Quantum bond vibrations in a C₁₈H₁₂ skeleton with two four-membered rings, one five-membered ring and one six-membered ring

In a Su–Schrieffer–Heeger model without Coulomb terms, 18 π electrons in all, each of spin ½, move on 18 carbon atoms, bonded along 1–2–3–4–5–6–7–8–9–10–11–12–13–14–11, 3–6, 4–12, 5–9, 8–15–16–17–18. The one-electron matrix h has −t on each of the 21 bonds, and each t is the coordinate of its own untruncated oscillator, with the potential (t − 1)²/κ and the quantum ω. In units of an unstrained bond's hopping, κ = 1 and ω = 0.1. Enclose the ground energy E, counted from the free oscillators' zero-point energy.

Bounds are rounded outwards (lower ones down, upper ones up), and both terms of a bond's energy are rounded so as to lower it. The tables' gaps come from the printed numbers.

At t = 1, det(x + h) = x¹⁸ − 21x¹⁶ + 174x¹⁴ − 2x¹³ − 735x¹² + 22x¹¹ + 1705x¹⁰ − 88x⁹ − 2182x⁸ + 158x⁷ + 1466x⁶ − 126x⁵ − 454x⁴ + 40x³ + 48x² − 4x − 1. The occupied Hückel levels are −2.675, −2.120, −1.911, −1.558, −1.131, −1.065, −0.761, −0.362, −0.237, which give −23.640. A Lewis structure that doubles 1–2, 3–6, 4–5, 7–8, 9–10, 11–14, 12–13, 15–16, 17–18, at t = 2, gives E ≤ −9·3 = −27.

At any geometry the electrons' energy is at least −tr|X|, with X = h − μ, and tr|X| ≤ tr(A + XA⁻¹X)/2 for every matrix A > 0. That is quadratic in the t's, so H lies above a set of softened harmonic oscillators. For μ = 0 and a diagonal A, each atom adds −A/2. A bond gains −ct², with c the mean of 1/A on its two atoms, and its ground energy is −c/(1 − κc) + (ω/2)(√(1 − κc) − 1).
A = 2.5, as in McClelland's bound, gives E ≥ −18·1.25 − 21(0.6667 + 0.0113) = −36.738. Better, take A = 1.9 on the two atoms with one bond, 2.4 on the eight atoms with two bonds and 2.8 on the eight atoms with three bonds:
two bonds of type 1–2: c = 215/456, 1 − κc = 241/456, energy −0.8922 − 0.0137
three bonds of type 2–2: c = 5/12, 1 − κc = 7/12, energy −0.7143 − 0.0119
eight bonds of type 2–3: c = 65/168, 1 − κc = 103/168, energy −0.6311 − 0.0109
eight bonds of type 3–3: c = 5/14, 1 − κc = 9/14, energy −0.5556 − 0.01
So E ≥ −(2·1.9 + 8·2.4 + 8·2.8)/2 − 2·0.9059 − 3·0.7262 − 8·0.642 − 8·0.5656 = −36.3512.

From above, relaxing the bonds to t = 1 + κp, with p the bond order, moves the levels to −4.03, −3.21, −2.94, −2.53, −1.95, −1.84, −1.38, −0.91, −0.65, at an elastic cost of 7.775. From the unrounded levels, that determinant gives E ≤ −31.108, and mixing in states with one phonon and one electron–hole pair gives E ≤ −31.196 (40 ms). The unrounded levels' HOMO–LUMO gap goes from 0.356 to 1.044. The tables give upper minus lower bound relative to the upper bound's gain over Hückel, here 7.556. The choice A = |X|, with μ at the Fermi level, makes the inequality exact at one geometry. At the relaxed one its diagonal is 1.74, 2.29, 2.15, 2.34, 2.22, 2.28, 2.04, 2.36, 2.40, 2.12, 2.32, 2.26, 2.03, 2.01, 2.14, 2.10, 2.29, 1.79. The first two rows are worked above, and the last bound is a separate certificate with a full matrix A.
A | E ≥ | gap
a number | −36.738 | 73%
by number of bonds | −36.3512 | 68%
|X| with every t ≈ 1.56 | no bound: the oscillators are unstable | undefined
|X| at the relaxed geometry | no bound: the oscillators are unstable | undefined
optimized (0.1 s) | −31.581 | 5.1%

The optimized A leaves frequencies of 0.18 to 0.82 times ω. Against the determinant it loses 0.473, 5.8% of that in the potential's minimum and 94.2% in zero-point energy, while the phonon admixture gains 0.088. Uncertified:
bonds | Hückel p | relaxed t | mean t in the lower bound
1–2 | 0.84 | 1.91 | 1.88
2–3 | 0.51 | 1.40 | 1.43
3–4 | 0.41 | 1.26 | 1.33
3–6 | 0.51 | 1.72 | 1.59
4–5 | 0.40 | 1.41 | 1.41
4–12 | 0.70 | 1.79 | 1.73
5–6 | 0.41 | 1.27 | 1.32
5–9 | 0.64 | 1.74 | 1.68
6–7 | 0.59 | 1.48 | 1.55
7–8 | 0.64 | 1.76 | 1.68
8–9 | 0.44 | 1.36 | 1.40
8–15 | 0.49 | 1.38 | 1.42
9–10 | 0.49 | 1.43 | 1.46
10–11 | 0.75 | 1.83 | 1.79
11–12 | 0.38 | 1.39 | 1.39
11–14 | 0.37 | 1.22 | 1.25
12–13 | 0.39 | 1.23 | 1.27
13–14 | 0.75 | 1.91 | 1.86
15–16 | 0.77 | 1.86 | 1.83
16–17 | 0.49 | 1.36 | 1.38
17–18 | 0.86 | 1.93 | 1.91

one change | range of relaxed t | E ≥, relaxed A | E ≥, optimized A | E ≤ | gap
ω = 0.03 | as above | unstable | −31.261 | −31.135 | 1.7%
ω = 0.3 | as above | unstable | −32.416 | −31.347 | 14%
ω = 0.5 | as above | unstable | −33.173 | −31.474 | 22%
ω = 1 | as above | unstable | −34.874 | −31.727 | 39%
κ = 0.1 | 1.04 to 1.09 | −24.434 | −24.433 | −24.375 | 7.9%
κ = 0.2 | 1.07 to 1.18 | −25.227 | −25.223 | −25.114 | 7.4%
κ = 0.3 | 1.10 to 1.27 | −26.021 | −26.012 | −25.857 | 7.0%
κ = 1.2 | 1.24 to 2.13 | unstable | −33.201 | −32.770 | 4.7%
κ = 1.5 | 1.27 to 2.43 | unstable | −35.660 | −35.167 | 4.3%